Nine impenetrable particles of unequal masses

Point particles of masses 3, 2, 6, 2, 1, 2, 2, 4 and 3 keep that order in a hard box of length 1. H = −Σ(1/mᵢ)∂ᵢ², and ψ vanishes at every contact, so this is a billiard in a 9-simplex. Bound its ground energy E, in units of π².

Bounds are rounded outwards (lower ones down, upper ones up). Percentages come from the printed bounds.

Equal masses m are free fermions with E = 285/m, and adding mass lowers E, so 95/2 ≤ E ≤ 285.

Let s₀, …, s₉ be the gaps. Their product φ is positive, and its local energy Hφ/φ, whose minimum is a lower bound (Barta), is 2/(3s₀s₁) + 1/(s₁s₂) + 1/(3s₂s₃) + 1/(s₃s₄) + 2/(s₄s₅) + 1/(s₅s₆) + 1/(s₆s₇) + 1/(2s₇s₈) + 2/(3s₈s₉). Apply AM–GM with the weights (6, 6, 3, 6, 8, 5, 6, 4, 7)/51. The resulting monomial is least at s = (6, 12, 9, 9, 14, 13, 11, 10, 11, 7)/102, so π²E ≥ 8×51³/(6⁶·7⁷·8⁸·9¹⁸·10¹⁵·11²²·12³⁰·13¹³·14¹⁴·16⁴·18⁹·21⁷)^(1/51), or E ≥ 74.35.

Dropping the kinetic energy of every (k + 1)-th particle turns it into a wall that may stand anywhere. A block between walls costs e/length², and by Hölder the blocks together cost at least (Σ∛e)³. Unequal blocks are triangles and tetrahedra, certified by finite elements. Their e and all cube roots are rounded down.

k | frozen particles | blocks' masses and e | cost
1 | 1, 3, 5, 7, 9 | (2) 1/2; (2) 1/2; (2) 1/2; (4) 1/4 | (0.793 + 0.793 + 0.793 + 0.629)³ ≥ 27.21
1 | 2, 4, 6, 8 | (3) 1/3; (6) 1/6; (1) 1; (2) 1/2; (3) 1/3 | (0.693 + 0.550 + 1 + 0.793 + 0.693)³ ≥ 51.85
2 | 1, 4, 7 | (2, 6) 1.555; (1, 2) 3.643; (4, 3) 1.450 | (1.158 + 1.538 + 1.131)³ ≥ 56.04
2 | 2, 5, 8 | (3) 1/3; (6, 2) 1.555; (2, 2) 5/2; (3) 1/3 | (0.693 + 1.158 + 1.357 + 0.693)³ ≥ 59.36
2 | 3, 6, 9 | (3, 2) 2.062; (2, 1) 3.643; (2, 4) 1.821 | (1.272 + 1.538 + 1.221)³ ≥ 65.49
3 | 1, 5, 9 | (2, 6, 2) 5.418; (2, 2, 4) 5.629 | (1.756 + 1.778)³ ≥ 44.13
3 | 2, 6 | (3) 1/3; (6, 2, 1) 6.832; (2, 4, 3) 5.043 | (0.693 + 1.897 + 1.714)³ ≥ 79.72
3 | 3, 7 | (3, 2) 2.062; (2, 1, 2) 8.892; (4, 3) 1.450 | (1.272 + 2.071 + 1.131)³ ≥ 89.55
3 | 4, 8 | (3, 2, 6) 4.358; (1, 2, 2) 9.163; (3) 1/3 | (1.633 + 2.092 + 0.693)³ ≥ 86.23

Each particle moves in k of its k + 1 rows, so E ≥ 27.21 + 51.85 ≥ 79.06, E ≥ (56.04 + 59.36 + 65.49)/2 ≥ 90.44 and E ≥ (44.13 + 79.72 + 89.55 + 86.23)/3 ≥ 99.87. From above, try Πsᵃ, with a power a for each gap.

gap | adjacent Σ1/m | a | Σ(1/m)/(2a − 1) | mean s
s₀ | 1/3 | 1 | 1/3 | 3/37 = 0.081
s₁ | 1/3 + 1/2 = 5/6 | 3/2 | 5/12 | 4/37 = 0.108
s₂ | 1/2 + 1/6 = 2/3 | 5/4 | 4/9 | 3.5/37 = 0.095
s₃ | 1/6 + 1/2 = 2/3 | 5/4 | 4/9 | 3.5/37 = 0.095
s₄ | 1/2 + 1 = 3/2 | 7/4 | 3/5 | 4.5/37 = 0.122
s₅ | 1 + 1/2 = 3/2 | 7/4 | 3/5 | 4.5/37 = 0.122
s₆ | 1/2 + 1/2 = 1 | 3/2 | 1/2 | 4/37 = 0.108
s₇ | 1/2 + 1/4 = 3/4 | 5/4 | 1/2 | 3.5/37 = 0.095
s₈ | 1/4 + 1/3 = 7/12 | 5/4 | 7/18 | 3.5/37 = 0.095
s₉ | 1/3 | 1 | 1/3 | 3/37 = 0.081

With Σ(2a + 1) = 37 and the fourth column's sum, Dirichlet's integral gives π²E ≤ 36×35×(821/180)/4. A polynomial factor improves on it:

degree | terms | E ≤ | excess over 99.87 | time
0 | 1 | 145.6 | 46% | 8 ms
1 | 10 | 144.9 | 45% | 8 ms
2 | 55 | 132.8 | 33% | 10 ms
3 | 220 | 129.6 | 30% | 0.1 s

So 99.87 ≤ E ≤ 129.6, where the lower bound is that of k = 3. The last trial state has the mean gaps (0.076, 0.102, 0.095, 0.096, 0.127, 0.127, 0.111, 0.099, 0.091, 0.076).